A one-dimensional mixture of two Bose gases with contact repulsion

Spinless particles fill an infinite line, with ħ = 1, total density 1 and pair potentials λc δ(x − x′). We bound the ground-state energy per particle, E, at λ = 0.02, 0.1, 1 and 5.

Species | Density | Mass | c with A | c with B
A (boson) | 0.2 | 1 | 3 | 1
B (boson) | 0.8 | 1 | 1 | 6

Bounds on E and e(γ) are rounded outwards (lower ones down, upper ones up). Gaps come from the printed numbers.

A Lieb–Liniger gas of density n, inverse mass μ and coupling g has the energy density μn³e(γ)/2, with γ = g/(μn). Here e rises from γ at weak coupling to π²/3, and is enclosed from its integral equation, at the unrounded γ. The lowest state of any symmetry is bosonic, so this is a lower bound for any set of species that share μ and g. Split H into such pieces, where the μ's of those that hold a species add to at most its 1/mass, and the g's of those that hold a pair to at most its λc. The pieces' energies add to a lower bound.

λ | Piece | n | μ | g | γ | e(γ) ≥ | Energy
0.02 | AB | 1 | 0.2 | 0.02 | 0.100 | 0.0872266 | 0.00872266
0.02 | A | 0.2 | 0.8 | 0.04 | 0.250 | 0.200978 | 0.00064313
0.02 | B | 0.8 | 0.8 | 0.1 | 0.156 | 0.131615 | 0.02695475
So E ≥ 0.036320.
0.1 | AB | 1 | 0.19 | 0.1 | 0.526 | 0.38201 | 0.036291
0.1 | A | 0.2 | 0.81 | 0.2 | 1.23 | 0.74891 | 0.002426
0.1 | B | 0.8 | 0.81 | 0.5 | 0.772 | 0.52192 | 0.108225
So E ≥ 0.14694.
1 | AB | 1 | 0.27 | 1 | 3.70 | 1.521 | 0.2053
1 | A | 0.2 | 0.73 | 2 | 13.7 | 2.518 | 0.0074
1 | B | 0.8 | 0.73 | 5 | 8.56 | 2.197 | 0.4106
So E ≥ 0.623.
5 | AB | 1 | 0.55 | 5 | 9.09 | 2.242 | 0.6166
5 | A | 0.2 | 0.45 | 10 | 111 | 3.174 | 0.0057
5 | B | 0.8 | 0.45 | 25 | 69.4 | 3.108 | 0.3580
So E ≥ 0.980.

From above, a group of species shares one Lieb–Liniger wavefunction, with μ averaged over its particles and g over its pairs. Groups that overlap are independent, and add the mean field λc n n′ for each two of their species.

λ | Group | n | μ | g | γ | e(γ) ≤ | Energy
0.02 | A | 0.2 | 1 | 0.06 | 0.300 | 0.2360729 | 0.000944292
0.02 | B | 0.8 | 1 | 0.12 | 0.150 | 0.1268035 | 0.032461696
Mean field adds 0.003200000, so E ≤ 0.036606.
0.1 | A | 0.2 | 1 | 0.3 | 1.50 | 0.86236 | 0.003449
0.1 | B | 0.8 | 1 | 0.6 | 0.750 | 0.51027 | 0.130629
Mean field adds 0.016000, so E ≤ 0.15008.
1 | A | 0.2 | 1 | 3 | 15.0 | 2.572 | 0.0103
1 | B | 0.8 | 1 | 6 | 7.50 | 2.097 | 0.5368
Mean field adds 0.1600, so E ≤ 0.708.
5 | AB | 1 | 1 | 21.4 | 21.4 | 2.757 | 1.3785
So E ≤ 1.379.

Method | λ = 0.02 | λ = 0.1 | λ = 1 | λ = 5
E ≥, pieces of one species (0.02 s per λ) | 0.033404 | 0.13406 | 0.546 | 0.771
E ≥, pieces of up to two species (0.03 s) | 0.036320 | 0.14694 | 0.623 | 0.980
E ≤, all independent | 0.036606 | 0.15008 | 0.708 | 1.572
E ≤, one group | 0.037724 | 0.16048 | 0.821 | 1.379
E ≤, all apart | 0.046009 | 0.19108 | 0.894 | 1.413
E ≤, best grouping | 0.036606 | 0.15008 | 0.708 | 1.379
best gap/upper bound | 0.78% | 2.1% | 12% | 29%